Choosing moments to bound the energy of tetravinylethylene in the Pariser–Parr–Pople model

The molecule is C₁₀H₁₂, with the SMILES C=CC(C=C)=C(C=C)C=C. Its 10 carbons, numbered in that order, have one π orbital each, and the nine bonds are 1–2–3–4–5, 6–7–8, 9–10, 3–6 and 6–9. The Hamiltonian is H = −Σ tᵢⱼhᵢⱼ + U Σ nᵢ↑nᵢ↓ + Σ Vᵢⱼ(nᵢ − 1)(nⱼ − 1), where hᵢⱼ = Σσ (c†ᵢσ cⱼσ + h.c.) hops along a bond. The hopping tᵢⱼ is 2.2 eV on 2–3, 3–4, 6–7 and 6–9, and 2.6 eV on the other bonds, with U = 11.13 eV. The geometry is idealized as flat, with bonds of 1.4 Å and 120° angles; 1–2–3–6, 6–3–4–5, 2–3–6–7, 3–6–7–8 and 3–6–9–10 are trans. The last sum has each pair of atoms once. At r Å apart, Vᵢⱼ is the Mataga–Nishimoto form U/(1 + Ur/14.4) rounded to 0.01 eV, which at the shortest distances gives 5.35 eV at 1.40 Å, 3.87 eV at 2.425 Å and 3.52 eV at 2.80 Å.

E₀ is the lowest energy of this finite lattice model with 10 π electrons. Which of 10 families of constraints raise a lower bound on it most cheaply?

Bounds are rounded outwards (lower ones down, upper ones up). Unless stated otherwise, gaps and percentages come from the printed numbers.

The Hückel levels are ±5.135, ±3.510, ±2.600 (twice) and ±0.975 eV, so 10 free electrons close a shell below a gap of 1.950 eV, at a total of −29.64 eV. With the interaction, the best determinant found, which breaks spin symmetry with |n↑ − n↓| up to 0.60, gives E₀ ≤ −15.336 eV, and a Lanczos vector of spin 0 over 63,504 determinants gives E₀ ≤ −17.960 eV. Their difference, 2.624 eV, serves as the correlation energy.

A ground state makes the matrix ⟨A†B⟩ positive semidefinite for A, B in any list of operators, and has ⟨A†(Σnᵢ − 10)⟩ = 0, so the least ⟨H⟩ under these conditions is a lower bound. The first list has 1, cᵢσ, nᵢ, nᵢ↑nᵢ↓, cᵢ↑cᵢ↓, the spins Sᵢ and their adjoints. Averaging over spin rotations, particle–hole conjugation and the four permutations of the atoms that preserve H leaves 72 unknown moments, and the bound is −29.641 eV, which up to rounding is no better than dropping the interaction. No state has the optimal moments found. They make atom 2 empty, single and double with probabilities p₀ = 0.000, p₁ = 1.000 and p₂ = 0.000, for which Cauchy–Schwarz limits √(⟨h₁₂⟩² + ⟨h₂₃⟩²) to √(8p₁)(√p₀ + √p₂) = 0.00, yet they have √(1.819² + 0.797²) = 1.99.

At atom 3 the equations of motion are
  [c₃↑, H] = −2.2c₂↑ − 2.2c₄↑ − 2.6c₆↑ + 11.13n₃↓c₃↑ + φc₃↑,
  [n₃↓c₃↑, H] = 11.13n₃↓c₃↑ + φn₃↓c₃↑ − 2.2(n₃↓c₂↑ − S⁻₃c₂↓ + c†₂↓c₃↑c₃↓) − 2.2(n₃↓c₄↑ − S⁻₃c₄↓ + c†₄↓c₃↑c₃↓) − 2.6(n₃↓c₆↑ − S⁻₃c₆↓ + c†₆↓c₃↑c₃↓),
where φ = 5.35(n₂ − 1) + 5.35(n₄ − 1) + 5.35(n₆ − 1) + 3.87(n₁ − 1) + … is the potential of the other atoms.
They suggest some of these 10 candidates, each taken together with adjoints, spin-rotated images and i ↔ j:
- Hubbard operators: nᵢ↓cᵢ↑ on the 10 atoms
- spin-flip hops: c†ᵢ↑cⱼ↓ on the 9 bonds
- triplet pairs: cᵢ↑cⱼ↑ on the 9 bonds
- spin-dressed electrons: Sᶻᵢcⱼ↑ + S⁻ᵢcⱼ↓ on the 9 bonds
- pair-dressed holes: c†ⱼ↓cᵢ↑cᵢ↓ on the 9 bonds
- assisted hops: Σσ (nᵢ,−σ − ½)c†ᵢσ cⱼσ on the 9 bonds
- spin-dressed Hubbard operators: Sᶻᵢ(nⱼ↓ − ½)cⱼ↑ + S⁻ᵢ(nⱼ↑ − ½)cⱼ↓ on the 9 bonds
- distant charge dressings: nᵢcₖ↑ on the 10 pairs i, k two bonds apart
- three-site density matrices: ρ ⪰ 0 on the 10 connected triples
- four-site density matrices: ρ ⪰ 0 on the 14 connected sets of four

Each round tries every candidate left. The table gives the share of the remaining gap that it closes, and in brackets the moments that it adds. Of those that close at least 2% and a third of the round's largest share, the best per added moment is kept. A row ends when its family is kept. We stop after six rounds. Figures for sets whose bounds aren't printed use unrounded values.

candidate | round 1 | round 2 | round 3 | round 4 | round 5 | round 6
Hubbard operators | 81% (19)
spin-flip hops | 17% (24) | 0% (24) | <0.1% (18) | 0% (18) | 0% (18) | 0% (18)
triplet pairs | 0% (12) | 0% (12) | 0% (9) | 0% (9) | 0% (9) | 0% (9)
spin-dressed electrons | 0% (41) | 22% (56) | 28% (43)
pair-dressed holes | 59% (36) | 6% (54) | 10% (43) | 6% (69) | 27% (92)
assisted hops | 52% (118) | 0% (115) | 4% (88) | 5% (88) | 9% (76) | 6% (76)
spin-dressed Hubbard operators | 0% (46) | 11% (56) | 14% (43) | 11% (69) | 18% (92) | 14% (118)
distant charge dressings | 0% (47) | 22% (67) | 13% (62) | 15% (91)
three-site density matrices | 80% (98) | 39% (90)
four-site density matrices | 93% (1490) | 67% (1478) | 46% (1388) | 43% (1368) | 39% (1331) | 38% (1296)

round | added | moments | largest block | seconds for the kept set | E₀ ≥ | gap/correlation energy
1 | Hubbard operators | 91 | 6 | 0.06 | −20.236 | 87%
2 | three-site density matrices | 181 | 8 | 0.2 | −19.346 | 53%
3 | spin-dressed electrons | 224 | 11 | 0.2 | −18.963 | 38%
4 | distant charge dressings | 315 | 16 | 0.3 | −18.810 | 32%
5 | pair-dressed holes | 407 | 21 | 0.3 | −18.583 | 24%
6 | spin-dressed Hubbard operators | 525 | 26 | 0.5 | −18.494 | 20%

The spin-dressed electrons work together with the Hubbard operators: they raise the bound by under 0.001 eV in round 1, but by 0.504 eV in round 2. Once the Hubbard operators are in, the gain from four-site density matrices falls from 10.880 eV to 1.530 eV. Leaving one family out of the final set multiplies its gap by 1.96 (Hubbard operators), 2.1 (three-site density matrices), 1.67 (spin-dressed electrons), 1.60 (distant charge dressings), 1.30 (pair-dressed holes) and 1.17 (spin-dressed Hubbard operators).

Here are some uncertified moments of the optima found, beside the symmetry-averaged trial state's. Spin correlations are left out where the energy needn't fix them yet.

moment | round 1 | round 2 | round 6 | trial state
⟨n₁↑n₁↓⟩ | 0.114 | 0.128 | 0.132 | 0.128
⟨n₂↑n₂↓⟩ | 0.152 | 0.159 | 0.155 | 0.148
⟨n₃↑n₃↓⟩ | 0.155 | 0.146 | 0.165 | 0.161
⟨h₁₂⟩ | 1.576 | 1.600 | 1.617 | 1.645
⟨h₂₃⟩ | 0.867 | 0.805 | 0.733 | 0.647
⟨h₃₆⟩ | 1.173 | 1.293 | 1.346 | 1.389
⟨S₁·S₂⟩ | – | −0.454 | −0.466 | −0.493
⟨S₂·S₃⟩ | – | −0.134 | −0.106 | −0.086
⟨S₃·S₆⟩ | – | −0.389 | −0.325 | −0.353

The mean occupations per one-electron orbital, each rounded on its own, are:

level | round 1 | round 2 | round 6 | trial state
−5.135 | 1.976 | 1.954 | 1.949 | 1.937
−3.510 | 1.943 | 1.914 | 1.907 | 1.885
−2.600 | 1.892 | 1.908 | 1.885 | 1.876
−0.975 | 1.591 | 1.732 | 1.744 | 1.751
0.975 | 0.409 | 0.268 | 0.256 | 0.249
2.600 | 0.108 | 0.092 | 0.115 | 0.124
3.510 | 0.057 | 0.086 | 0.093 | 0.115
5.135 | 0.024 | 0.046 | 0.051 | 0.063

With the multipliers checked in interval arithmetic, the families kept give −18.494 ≤ E₀ ≤ −17.960 eV.